Torsional levels of bromo(ethyl)silane

Let φ be the Br–Si–C–C dihedral angle of bromo(ethyl)silane (SMILES CC[SiH2]Br). In cm⁻¹, on 2π-periodic functions,

H = −(d/dφ)F(d/dφ) + V, F = 0.981 + 0.215 cos φ + 0.169 cos 2φ + 0.047 cos 3φ,
V = 419 − 15 cos φ + 47 cos 2φ + 384 cos 3φ + 6 cos 4φ.

V was fitted to MP2/def2-TZVP energies along a relaxed scan (rms error 3 cm⁻¹), and F to the inverse reduced moment of inertia; the rounded numbers define H. Let E₀ < E₁ < … be the levels whose states are even in φ. Bound the ground level E₀ and the spacings above it, and find what they prove about the shape of bromo(ethyl)silane. All claims are about this model, not about experiment.

Bounds, including derived ones, the tabulated min U and any figure marked "at least" or "at most", are rounded outwards (lower ones down, upper ones up). Percentages come from the printed numbers.

Between 0° and 180°, V peaks at 0° (841.0) and 121° (784.8). The well at 61° has V = 0.685 and V″ = 3602.42, so its harmonic quantum is √(2·0.950729·3602.42) = 82.764 and its harmonic ground level 42.067. The well at 180° has V = 103.000 and V″ = 3157.00, so its harmonic quantum is √(2·0.888000·3157.00) = 74.879 and its harmonic ground level 140.440.

For any S(φ), Barta's inequality with exp S gives E₀ ≥ min U, where U = V − (FS′)′ − FS′². A cosine series S makes U a polynomial in cos φ, whose minimum is checked by Sturm's theorem.

S = 15.3 cos φ − 7.9 cos 2φ gives U ≈ 211.9 + 200.8 cos φ + 108.7 cos 2φ + 180.7 cos 3φ + 114.1 cos 4φ − 6.1 cos 5φ + 4.9 cos 6φ + 2.9 cos 7φ, with the minima 23.4 at 60° and 27.2 at 152°.

S = 9.405 cos φ − 5.16 cos 2φ − 3.04 cos 3φ gives a U with the minima 41.064 at 55°, 41.065 at 68° and 101 at 180°.

S = 15.6465 cos φ − 9.1549 cos 2φ − 1.433 cos 3φ − 0.4352 cos 4φ gives a U with the minima 41.240 at 55°, 41.240 at 67° and 41.278 at 156°.

cosines in S | best min U found | distance to the upper bound 41.725729, relative to the zero-point energy 41.0 | time
1 | 0.6 | 100% | 70 ms
2 | 23.4 | 45% | 100 ms
3 | 41.06 | 1.6% | 200 ms
4 | 41.23 | 1.2% | 200 ms
6 | 41.683 | 0.10% | 400 ms
8 | 41.7209 | 0.012% | 600 ms
12 | 41.72541 | 0.00078% | 1.2 s

Excited levels need another argument. Keep cos mφ for m ≤ M. Within the omitted waves H ≥ 0.807m², and only the first 4 of them couple back, so a finite matrix bounds every level from below. That floor passes E₂ only from m ≈ √(139.9/0.807) = 13.2. The upper ends are Ritz values, and the results after this table use M = 42. Rows that would repeat the one above are left out.

M | E₀ | E₂ | time
6 | [−61, 70] | [−19, 299] | 8 ms
12 | [18, 44] | [71, 144] | 10 ms
18 | [41.659, 41.755] | [139.78, 139.94] | 20 ms
24 | [41.72546, 41.72592] | [139.90891, 139.90917] | 20 ms
30 | [41.725727, 41.725729] | [139.909059, 139.909061] | 30 ms
36 | [41.725728, 41.725729] | [139.909060, 139.909061] | 40 ms

In this table Barta's bound with 4 cosines is passed at M = 18. The lowest harmonic level, 42.067, is too high by at least 0.34.

With E₁ in [122.4158, 122.4159], the spacing E₁ − E₀ is 80.690 to 80.691. The same truncation works in the other sector, where the bounds are subtracted before rounding. Among sin mφ, the lowest level is at most 2×10⁻⁹ above E₀. E₀ is about 743.1 below the lowest peak, at 121°.

Which levels belong to the well at 180°? A Ritz vector's residual, over the certified distance to the neighbouring levels, bounds the error in any probability (Davis–Kahan), here by 6×10⁻⁶. The weights from 121° to 180°, with its symmetric images, are:

level | energy | weight
E₀ | [41.725728, 41.725729] | ≤ 0.001
E₁ | [122.4158, 122.4159] | ≤ 0.001
E₂ | [139.909060, 139.909061] | ≥ 0.999

So E₂ is the first of these levels to lie mostly in that range, and it is below the well's rim, 784.8. That conformer of bromo(ethyl)silane is 98.183 to 98.184 cm⁻¹ above the ground level. Against the well at 61°, the minima alone would say 102.32, and the harmonic levels 98.37.

Gaps and ratios use the printed bounds unless stated. Intermediate decimals and uncertified values are each rounded from full precision, but the harmonic levels and the differences between wells use the printed ones.